17 free fermions in a polyomino of 15 squares

· A B C D ·
· E F G H I
· J K L · ·
M N O · · ·

A to O are unit squares. Spinless fermions fill the lowest 17 levels λₙ of the continuum −∇² in their union, which has hard walls. Bound each level and the total energy. Which level is sin πx sin πy?

Bounds are rounded outwards (lower ones down, upper ones up). Gaps and percentages come from the printed bounds.

With area 15, the Li–Yau bound on the sum is 2π×17²/15 ≥ 121.0. Cutting the region into rectangles, and freeing each side that isn't entirely wall, lowers every level. A rectangle's levels are π² times the sum of (half-waves/length)² along x and y:

piece | size | hard on | levels/π²
ABCEFGJKL | 3×3 | left, top | (1/6)² + (1/6)² = 1/18; (1/6)² + (1/2)² = 5/18; (1/2)² + (1/6)² = 5/18; (1/2)² + (1/2)² = 1/2; (1/6)² + (5/6)² = 13/18; (5/6)² + (1/6)² = 13/18; (1/2)² + (5/6)² = 17/18; (5/6)² + (1/2)² = 17/18; (1/6)² + (7/6)² = 25/18; (5/6)² + (5/6)² = 25/18; (7/6)² + (1/6)² = 25/18; too high: (1/2)² + (7/6)² = 29/18
DH | 1×2 | bottom, top | 0 + (1/2)² = 1/4; 0 + 1 = 1; 1 + (1/2)² = 5/4; too high: 1 + 1 = 2
I | 1×1 | right, bottom, top | (1/2)² + 1 = 5/4; too high: (3/2)² + 1 = 13/4
M | 1×1 | left, bottom, top | (1/2)² + 1 = 5/4; too high: (3/2)² + 1 = 13/4
NO | 2×1 | right, bottom | (1/4)² + (1/2)² = 5/16; (3/4)² + (1/2)² = 13/16; too high: (5/4)² + (1/2)² = 29/16

Hard partitions raise every level:

piece | size | levels/π²
ABCEFGJKL | 3×3 | (1/3)² + (1/3)² = 2/9; (1/3)² + (2/3)² = 5/9; (2/3)² + (1/3)² = 5/9; (2/3)² + (2/3)² = 8/9; (1/3)² + 1 = 10/9; 1 + (1/3)² = 10/9; (2/3)² + 1 = 13/9; 1 + (2/3)² = 13/9; (1/3)² + (4/3)² = 17/9; (4/3)² + (1/3)² = 17/9; 1 + 1 = 2; too high: (2/3)² + (4/3)² = 20/9
D | 1×1 | 1 + 1 = 2; too high: 1 + 2² = 5
HI | 2×1 | (1/2)² + 1 = 5/4; 1 + 1 = 2; too high: (3/2)² + 1 = 13/4
MNO | 3×1 | (1/3)² + 1 = 10/9; (2/3)² + 1 = 13/9; 1 + 1 = 2; too high: (4/3)² + 1 = 25/9

Crouzeix–Raviart levels μₙ on triangles of diameter at most h give 1/λₙ ≤ 1/μₙ + (0.1893h)² (Liu). This proves λ₁₉ ≥ 20.5, which lets the Lehmann–Goerisch method turn 18 piecewise polynomial Ritz functions into lower bounds. Level by level, there are four lower bounds and two upper ones:

n | ≥ cut | ≥ enclosing 6×4 box | ≥ Liu | ≥ Lehmann | ≤ Ritz | ≤ partitioned
1 | 0.54 | 0.89 | 1.75 | 1.76261 | 1.76262 | 2.20
2 | 2.46 | 1.71 | 3.48 | 3.50694 | 3.50696 | 5.49
3 | 2.74 | 2.74 | 4.51 | 4.55451 | 4.55453 | 5.49
4 | 2.74 | 3.08 | 5.86 | 5.90400 | 5.90402 | 8.78
5 | 3.08 | 3.56 | 6.99 | 7.05909 | 7.05912 | 10.97
6 | 4.93 | 4.93 | 8.58 | 8.68018 | 8.68021 | 10.97
7 | 7.12 | 5.00 | 9.40 | 9.52884 | 9.52890 | 10.97
8 | 7.12 | 5.82 | 10.43 | 10.55584 | 10.55590 | 12.34
9 | 8.01 | 6.64 | 11.41 | 11.55071 | 11.55076 | 14.26
10 | 9.32 | 6.85 | 11.66 | 11.80135 | 11.80142 | 14.26
11 | 9.32 | 7.47 | 13.32 | 13.50618 | 13.50627 | 14.26
12 | 9.86 | 8.01 | 14.00 | 14.18576 | 14.18584 | 18.65
13 | 12.33 | 9.32 | 14.61 | 14.84191 | 14.84205 | 18.65
14 | 12.33 | 9.93 | 16.46 | 16.72959 | 16.72996 | 19.74
15 | 12.33 | 10.14 | 16.99 | 17.23921 | 17.24011 | 19.74
16 | 13.70 | 10.48 | 17.46 | 17.73370 | 17.73442 | 19.74
17 | 13.70 | 10.96 | 19.35 | 19.73907 | 19.73922 | 19.74

Below, bracketing sums the cut and partitioned columns, and the finer Liu row and the last row sum theirs. The other rows are separate runs. Rows with a polynomial degree use Lehmann–Goerisch and Ritz, on meshes that are plain or graded towards the re-entrant corners. Liu's totals are compared with the last upper bound.

method | size | total ≥ | total ≤ | gap/upper | time
bracketing | 5 and 4 pieces | 131 | 227 | 42% | –
Liu, h = 0.50 | 340 edges | 156.6 | – | 17% | 50 ms
Liu, h = 0.13 | 5680 edges | 186.2 | – | 1.4% | 0.8 s
degree 2 | 101 functions | no bound, as Ritz value 18 is 23.44 | 200.6 | – | 7 ms
degree 3 | 241 functions | 180.3 | 189.8 | 5.0% | 30 ms
degree 3, graded | 649 functions | 184.6 | 189.3 | 2.5% | 50 ms
degree 5, graded | 3021 functions | 188.8794 | 188.8824 | 0.0016% | 0.2 s

The function sin πx sin πy vanishes on every grid line, so 2π² = 19.739… is an exact level. Only the enclosure of λ₁₇ contains it, and λ₁₈ ≥ 19.81317, so it is that level, and simple. It has 15 nodal domains, where Courant's theorem allows 17.